LiHe⁴⁺ at a bond length of 1 in a spheroidal cavity: a moment bootstrap for the energy, and which identities to add

An electron moves around two fixed nuclei on the z axis: A, of charge 3, at z = −0.5, and B, of charge 2, at z = 0.5. Its distances are a from A and b from B. A hard wall confines it to a + b ≤ 2. E is the ground-state energy. In atomic units, without the constant Coulomb energy between A and B,
  H = −∇²/2 + V, with V = −3/a − 2/b.
A large variational calculation gives E ≈ −4.71988 (computed). The task is to prove a lower bound without a basis set.

The configurations are |a − b| ≤ 1 ≤ a + b ≤ 2. Let c = (a² + b² − 1)/(2ab), the cosine of the angle between the directions to A and B. The lowest state is unique and has no nodes, so it is a function of a and b. With Δ = ∇²,
  |∇a|² = 1, |∇b|² = 1, ∇a·∇b = c, Δa = 2/a, Δb = 2/b.

Let ψ be the lowest state, ⟨X⟩ the mean of X with weight |ψ|², and g = ∇ ln ψ. For any function f, ⟨f(H − E)⟩ = 0, which after integrating by parts reads
  ⟨f|g|²/2 + f(V − E) − Δf/4⟩ = 0.
For any vector field Y, integrating by parts gives
  ⟨Y·g + div Y/2⟩ = 0,
where div(h∇v) = ∇h·∇v + hΔv. Here Y and ∇f must stay bounded near the charges, have no jumps, and grow at most like a power, so that no boundary term is left. The bootstrap keeps a few of these identities, forgets that they come from a wave function, and allows any probability distribution of the configuration and of g that satisfies them. The bound is the lowest energy of any allowed distribution. An identity that this distribution already satisfies can't improve it alone. One that it violates may not either, if other distributions tie with it. To prove a bound, add the identities with multipliers, so that f and Y become sums. Completing the square in g gives
  ⟨f(V − E) − Δf/4 + div Y/2 − |Y|²/(2f)⟩ ≤ 0, provided that f ≥ 0.
So if the function in these brackets is nowhere negative with E₀ in place of E, then (E − E₀)⟨f⟩ ≥ 0, and E ≥ E₀. “Proved” means that this was verified rigorously for all configurations by Bernstein subdivision. Proved bounds are rounded down, and the gaps and their percentages come from the bounds and E as printed. Limits are for ε → 0⁺, and a vanishing probability can still add to a mean that is large there. The distributions are rounded, so they meet even the kept identities only to within about 3% of their terms.

Each round scans a list of 28 simple identities for single additions, taking each f with its matching Y. It also looks for groups, by adding all the identities up to some degree and, if they gain, dropping the least useful in turn. It sets aside additions that gain too little, are numerically doubtful, or would bring more than 6 new identities or 17 in all. Of the rest it keeps the one with the largest estimate of ln(old gap/new gap)/(n + 1), even if another has a better bound. Here n is the number of identities added, and the gap is to the computed E. Any other additions shown are picked afterwards, and only if their bounds are worse and don't nearly tie. The tests on the distributions also come afterwards, and play no part in the choice.

Start with (1), (2) and (3):
  (1) f = 1: ⟨|g|²⟩/2 − 3⟨1/a⟩ − 2⟨1/b⟩ − E = 0.
  (2) Y = ∇a: ⟨∇a·g⟩ + ⟨1/a⟩ = 0.
  (3) Y = ∇b: ⟨∇b·g⟩ + ⟨1/b⟩ = 0.
With f = 1 and Y = 3∇a + 2∇b, E ≥ −12.5 is proved, which leaves a gap of 7.8 to the computed E.
The allowed distribution with the lowest energy is about this one (computed), which no wave function has:
  probability 1 at a = 0.5, b = 1.5 (at the wall, on the axis, on the side of A), with g = −3∇a − 2∇b
  probability 4.3ε at a = 1 + ε, b = ε (at B), with g = −3∇a − 2∇b
  probability 3ε at a = ε, b = 1 + ε (at A), with g = −3∇a − 2∇b

Round 1. Some of the candidate identities, tested on this distribution with E = −12.5:
  (4) Y = b∇b: ⟨b∇b·g⟩ + 3/2 = 0.
    Here the left side is −7.50 + 1.50 ≈ −6.00.
  (5) Y = a∇a: ⟨a∇a·g⟩ + 3/2 = 0.
    Here the left side is −2.50 + 1.50 ≈ −1.00.
  (6) Y = b∇a: ⟨b∇a·g⟩ + ⟨b/a⟩ + ⟨c⟩/2 = 0.
    Here the left side is −7.50 + 6.00 + 0.50 ≈ −1.00.
  (7) Y = a∇b: ⟨a∇b·g⟩ + ⟨a/b⟩ + ⟨c⟩/2 = 0.
    Here the left side is −2.50 + 4.63 + 0.50 ≈ 2.63.
Adding identities to those kept so far would give (computed):
  (4): no gain (meaning under about 1% of what is left to gain)
  (5): no gain
  (6): no gain
  (7): no gain
  (4) and (6): E ≥ −7.4
Keep (4) and (6). With f = 1 and Y = (1.03 + 2b)∇a + (2.1 − 1.6b)∇b, E ≥ −7.5 is proved, which leaves a gap of 2.8.
The allowed distribution with the lowest energy is about this one (computed), which no wave function has:
  probability 0.69 at a = 0.78, b = 1.22 (at the wall, on the side of A), with g = −3.47∇a − 0.15∇b
  probability 0.16 at a = 0.07, b = 0.93 (between A and B, on the side of A), with g = −2.89∇a − 0.61∇b
  probability 0.15 at a = 1.19, b = 0.19 (on the axis, on the side of B), with g = −1.41∇a − 1.8∇b

Round 2. Some of the candidate identities, tested on this distribution with E = −7.5:
  (8) Y = b²∇a: ⟨b²∇a·g⟩ + ⟨b²/a⟩ + ⟨bc⟩ = 0.
    Here the left side is −3.99 + 3.30 + 0.36 ≈ −0.33.
  (5) as above.
    Here the left side is −2.51 + 1.50 ≈ −1.01.
  (9) f = b: ⟨b|g|²⟩/2 − ⟨1/b⟩/2 − 2 − 3⟨b/a⟩ − E⟨b⟩ = 0.
    Here the left side is 5.86 − 0.76 − 2.00 − 9.69 + 7.64 ≈ 1.05.
  (10) f = ab: ⟨ab|g|²⟩/2 − ⟨a/b⟩/2 − ⟨b/a⟩/2 − 2⟨a⟩ − 3⟨b⟩ − ⟨c⟩/2 − E⟨ab⟩ = 0.
    Here the left side is 4.36 − 0.70 − 1.61 − 1.46 − 3.06 − 0.19 + 5.26 ≈ 2.60.
  (11) Y = ab∇a: ⟨ab∇a·g⟩ + 3⟨b⟩/2 + ⟨ac⟩/2 = 0.
    Here the left side is −2.47 + 1.53 + 0.24 ≈ −0.70.
  (12) Y = ab∇b: ⟨ab∇b·g⟩ + 3⟨a⟩/2 + ⟨bc⟩/2 = 0.
    Here the left side is −1.50 + 1.09 + 0.18 ≈ −0.23.
Adding identities to those kept so far would give (computed):
  (8): E ≥ −7.29
  (5): E ≥ −7.16
  (5) and (9): E ≥ −6.90
  (9): E ≥ −7.10
  (10), (11) and (12): E ≥ −7.22
Keep (5) and (9). With f = 1 + 0.9b and Y = (0.8 − 0.4a + 5b)∇a + (2.8 − 1.4b)∇b, E ≥ −7 is proved, which leaves a gap of 2.3.
One more round was tried, but did not end in a better proved bound.

With 7 identities, the gap is 29% of the first one.